A one-dimensional cluster A₃BC with contact forces

The real line holds three bosons A of mass 4, one particle B of mass 1 and one particle C of mass 4. H = Σpᵢ²/2mᵢ + Σgᵢⱼδ(xᵢ − xⱼ) over ten pairs (ħ = 1), where g(AA) = −1, g(AB) = −2, g(AC) = −4 and g(BC) = 2. Is A₃BC stable, and where is the bottom E of its spectrum?

Decimal bounds, including those on the margin of stability, are rounded outwards (lower ones down, upper ones up). Percentages come from the printed bounds.

A pair of reduced mass μ has the cusp exp(−κ|x|), with κ = −μg: κ(AA) = 1 × 2 = 2, κ(AB) = 2 × 4/5 = 8/5, κ(AC) = 4 × 2 = 8 and κ(BC) = −2 × 4/5 = −8/5. So A₂ is bound at −½ × 2 × 1 = −1, AB is bound at −½ × 8/5 × 2 = −8/5 and AC is bound at −½ × 8 × 4 = −16.

Hall–Post: the internal kinetic energy is the sum of the pairs' relative ones with weights (mᵢ + mⱼ)/17, and each weight divides that pair's energy. Dropping the BC repulsion leaves E ≥ −3 × 1/(8/17) − 3 × (8/5)/(5/17) − 3 × 16/(8/17) = −24939/200 = −124.6950.

Barta: E is at least the least Hψ/ψ of any positive ψ. The product ψ of the ten cusps cancels every δ, and decays in each gap at the rate a = Σκ of the pairs spanning it. With vᵢ = −∂ᵢ ln ψ/mᵢ, the ten orderings up to reflection have
ordering | a | v | Hψ/ψ = −Σ½mv² | probability, rounded to sum to 1
AAABC | 68/5, 116/5, 144/5, 112/5 | −17/5, −12/5, −7/5, 32/5, 28/5 | −3044/25 | 0.0156
AAACB | 68/5, 116/5, 144/5, 16/5 | −17/5, −12/5, −7/5, 32/5, 16/5 | −628/5 | 0.1089
AABAC | 68/5, 116/5, 20, 112/5 | −17/5, −12/5, 16/5, −3/5, 28/5 | −516/5 | 0.0224
AABCA | 68/5, 116/5, 20, 68/5 | −17/5, −12/5, 16/5, 8/5, 17/5 | −68 | 0.0369
AACAB | 68/5, 116/5, 68/5, 16/5 | −17/5, −12/5, 12/5, 13/5, 16/5 | −324/5 | 0.2307
AACBA | 68/5, 116/5, 68/5, 68/5 | −17/5, −12/5, 12/5, 0, 17/5 | −1732/25 | 0.0543
ABAAC | 68/5, 68/5, 20, 112/5 | −17/5, 0, −8/5, −3/5, 28/5 | −2292/25 | 0.0382
ABACA | 68/5, 68/5, 20, 68/5 | −17/5, 0, −8/5, 8/5, 17/5 | −1412/25 | 0.0629
ACAAB | 68/5, 20, 68/5, 16/5 | −17/5, −8/5, 8/5, 13/5, 16/5 | −52 | 0.2676
BAAAC | 16/5, 68/5, 20, 112/5 | −16/5, −13/5, −8/5, −3/5, 28/5 | −436/5 | 0.1625
The least value, in AAACB, proves E ≥ −628/5 = −125.6000. The probabilities go as 1/Πa, and averaging with their unrounded values gives E ≤ −74.2489.

The v need not be a gradient. Squaring ∂ᵢ + mᵢvᵢ proves E ≥ −max Σ½mv² whenever the separation speeds of two neighbours, before and after their exchange, add up to at least −2g: 2 for AA, 4 for AB, 8 for AC and −4 for BC. The optimum rounds to this, with v reversed and negated in mirror images.
ordering | v | Σ½mv²
AAABC | −2.88, −1.88, −0.88, 5.72, 4.21 | 77.0138
AAACB | −2.86, −1.86, −0.86, 4.96, 2.47 | 77.01125
AABAC | −3.11, −2.11, 2.44, −0.16, 4.78 | 76.9732
AABCA | −3.47, −2.47, 2.61, 1.12, 4.18 | 77.14325
AACAB | −3.56, −2.56, 1.52, 3.7, 3.65 | 77.11645
AACBA | −3.52, −2.52, 2.28, −0.23, 3.82 | 77.08965
ABAAC | −3.45, −0.64, −1.19, −0.19, 5.01 | 77.1144
ABACA | −3.86, −0.64, −1.72, 1.48, 4.28 | 76.9384
ACAAB | −4.22, −1.86, 2.06, 3.06, 3.84 | 77.1232
BAAAC | −3.62, −2.43, −1.43, −0.43, 5.21 | 77.1098
In ACAAB, for instance, AC has 2.36 + 5.64 = 8 with CAAAB, CA has 3.92 + 4.08 = 8 with AACAB, AA has 2 × 1 = 2 and AB has 0.78 + 3.22 = 4 with ACABA. Hence E ≥ −77.14325.

For an upper bound, let the rate in a gap depend freely on the two groups that it separates: a = 14.6 for A–A₂BC, 3.5 for B–A₃C, 21.1 for C–A₃B, 23.2 for A₂–ABC, 15.3 for AB–A₂C, 21.3 for AC–A₂B and 25.6 for BC–A₃.
ordering | probability | v | Σ½mv² | contacts Σga
AAABC | 0.0220 | −3.65, −2.15, −0.6, 4.5, 5.275 | 102.4 | −14.6 − 23.2 − 51.2 + 42.2 = −46.8
AAACB | 0.1324 | −3.65, −2.15, −0.6, 5.525, 3.5 | 103.8 | −14.6 − 23.2 − 102.4 + 7 = −133.2
AABAC | 0.0264 | −3.65, −2.15, 1.9, 0.05, 5.275 | 93.35 | −14.6 − 46.4 − 42.6 − 84.4 = −188
AABCA | 0.0382 | −3.65, −2.15, 1.9, 1.675, 3.65 | 69.95 | −14.6 − 46.4 + 42.6 − 58.4 = −76.8
AACAB | 0.2216 | −3.65, −2.15, 1.975, 2.95, 3.5 | 67.22 | −14.6 − 92.8 − 61.2 − 7 = −175.6
AACBA | 0.0531 | −3.65, −2.15, 1.975, 0.7, 3.65 | 70.58 | −14.6 − 92.8 + 30.6 − 29.2 = −106
ABAAC | 0.0400 | −3.65, −0.7, −1.5, 0.05, 5.275 | 87.05 | −29.2 − 30.6 − 21.3 − 84.4 = −165.5
ABACA | 0.0579 | −3.65, −0.7, −1.5, 1.675, 3.65 | 63.65 | −29.2 − 30.6 − 85.2 − 58.4 = −203.4
ACAAB | 0.2414 | −3.65, −1.675, 1.5, 2.95, 3.5 | 60.29 | −58.4 − 85.2 − 15.3 − 7 = −165.9
BAAAC | 0.1670 | −3.5, −2.95, −1.5, 0.05, 5.275 | 83.69 | −7 − 15.3 − 21.3 − 84.4 = −128
The unrounded entries give E ≤ −75.4552, and sums of 3, 8 and 24 such functions, with identical particles told apart and then symmetrized, give −75.7885, −75.9525 and −76.0768 (3.9 s).

Against E ≤ −76.0768, relative gaps are 64% for Hall–Post, 65% for Barta and 1.3% for the unrounded v, whose bound is −77.0818 (30 ms). Dropping the BC repulsion lowers that to −82.868. Uncertified, the optimum's multipliers (and the trial state) give probability 0.210 (0.230) to ACAAB, 0.209 (0.222) to AACAB and 0.171 (0.162) to BAAAC, the trial state's three likeliest orderings, while ⟨δ⟩ is 6.77 (7.02) for AA, 2.83 (2.85) for AB, 10.13 (9.90) for AC and 2.35 (2.46) for BC.

The same bound on the fragments gives thresholds of at least −70.6667 for B + A₃C, at least −41.4982 for A + A₂BC, at least −40.9542 for AB + A₂C, at least −21.8214 for AC + A₂B, at least −17.1026 for A₂ + ABC, at least −13.5949 for C + A₃B and −4 for BC + A₃. So A₃BC is stable, by at least 5.4101, or about 7.1% of |E|.